An electron around a charged core in a spherical shell: local-energy bounds

In effective atomic units, H = −½∇² − 0.125/r⁴ − 1/r acts in the 3D continuum region 0.5 < r < 2, with ψ = 0 on both walls. The core's polarizability is 0.25. Bound E, the lowest level with ℓ = 0, from both sides. Levels are counted within that sector.

Bounds, including intermediate ones, are rounded outwards (lower ones down, upper ones up). Gaps and shortfalls come from the printed numbers.

Since −0.125/r⁴ − 1/r ≥ −4, and the lowest level without it is at least 2.193, E ≥ −1.807. The term −0.125/r⁴ is at least −2. Removing the walls at r = 0.5 and 2 lowers every level, to the Coulomb level n = 1, so E ≥ −1²/(2·1²) − 2 = −2.500. A share 0.48 of the kinetic energy holds −1/r above its level n = 1, −0.5/0.48. The other 0.52 sees the empty cavity, whose lowest level exceeds 2.193, so E ≥ 0.52·2.193 − 0.5/0.48 − 2 ≥ −1.902.

Put r = 0.5 + 1.5x and write the radial function as f(x)/r. On 0 < x < 1,
  Hf = [−(2 + 24x + 108x² + 216x³ + 162x⁴)f″ − (36 + 162x + 486x² + 486x³)f]/(9 + 108x + 486x² + 972x³ + 729x⁴).
The boundary conditions are f(0) = 0 and f(1) = 0. If f > 0 inside, E lies between the extremes of the local energy e = Hf/f (Barta). For e to stay finite, f needs f″(0) = 0 and f″(1) = 0.

Degree 4 allows:
  f = x(1 − x)(1 + x − x²) = x − 2x³ + x⁴,
  f′ = 1 − 6x² + 4x³,
  f″ = −12x + 12x²,
  (9 + 108x + 486x² + 972x³ + 729x⁴)·Hf = −12x + 102x² + 594x³ + 1098x⁴ + 162x⁵ − 1458x⁶ − 486x⁷,
  e = (−4 + 30x + 228x² + 594x³ + 648x⁴ + 162x⁵)/(3 + 39x + 195x² + 450x³ + 405x⁴ − 81x⁵ − 243x⁶).
Expand both polynomials in x^j(1 − x)^(6 − j):
j | numerator | denominator | ratio
0 | −4 | 3 | −1.33
1 | 6 | 57 | 0.11
2 | 318 | 435 | 0.73
3 | 1726 | 1680 | 1.03
4 | 4038 | 3360 | 1.20
5 | 4278 | 3072 | 1.39
6 | 1658 | 768 | 2.16
The denominators are positive, so f has no other zero and e is a weighted mean of the ratios. Rows 0 and 6, rounded outwards, prove −1.34 ≤ E ≤ 2.16.

Degree 6 does better:
  f = x(1 − x)(4 + 4x − 10x² + 7x³ − 2x⁴) = 4x − 14x³ + 17x⁴ − 9x⁵ + 2x⁶,
  f′ = 4 − 42x² + 68x³ − 45x⁴ + 12x⁵,
  f″ = −84x + 204x² − 180x³ + 60x⁴,
  (9 + 108x + 486x² + 972x³ + 729x⁴)·Hf = 24x + 960x² + 3096x³ + 24x⁴ − 8082x⁵ − 720x⁶ + 11988x⁷ − 6318x⁸ − 972x⁹,
  e = (8 + 328x + 1360x² + 1368x³ − 1326x⁴ − 1566x⁵ + 2430x⁶ + 324x⁷)/(12 + 156x + 762x² + 1605x³ + 894x⁴ − 1206x⁵ − 486x⁶ + 1053x⁷ − 486x⁸).
Expand both polynomials in x^j(1 − x)^(8 − j):
j | numerator | denominator | ratio
0 | 8 | 12 | 0.67
1 | 392 | 252 | 1.56
2 | 3880 | 2190 | 1.77
3 | 16864 | 10125 | 1.67
4 | 37954 | 26649 | 1.42
5 | 45938 | 39792 | 1.15
6 | 30968 | 32352 | 0.96
7 | 12542 | 13824 | 0.91
8 | 2926 | 2304 | 1.27
Rows 0 and 2, rounded outwards, prove 0.66 ≤ E ≤ 1.78.

The next level in the sector is Δ ≈ 6.48 higher. Polynomials fitted to flatten e about a numerical solution's energy, checked exactly, give:
degree | lower | upper | gap/Δ | seconds
6 | 0.73 | 1.60 | 0.13 | 0.009
8 | 1.13 | 1.35 | 0.034 | 0.01
10 | 1.225 | 1.267 | 0.0065 | 0.02
12 | 1.2430 | 1.2504 | 0.0011 | 0.02
15 | 1.24655 | 1.24700 | 6.9e-5 | 0.03
18 | 1.246766 | 1.246788 | 3.4e-6 | 0.04
22 | 1.24677702 | 1.24677731 | 4.5e-8 | 0.05

At E ≈ 1.247 the eigenfunction's series begins x − 3.94x³ + 11.3x⁴ − 39.9x⁵, and f/4 begins x − 3.5x³ + 4.25x⁴ − 2.25x⁵. The printed f of degree 6 has ⟨r⟩ ≈ 1.213, against 1.226 for the eigenfunction (both uncertified). Its bounds are 0.17 Δ apart, while its mean energy is only 6.4e-4 Δ above E (from unrounded values). The comparison bounds fall short of the best upper bound by 0.47 Δ (potential's minimum), 0.58 Δ (free atom) and 0.49 Δ (shared kinetic energy).

The sector's lowest level of H + g/r is concave in g, with slope ⟨1/r⟩. Local-energy bounds put it above 1.33280 at g = 0.1, above 1.16061 at g = −0.1 and below 1.24678 at g = 0. The two chords give 0.8602 ≤ ⟨1/r⟩ ≤ 0.8617.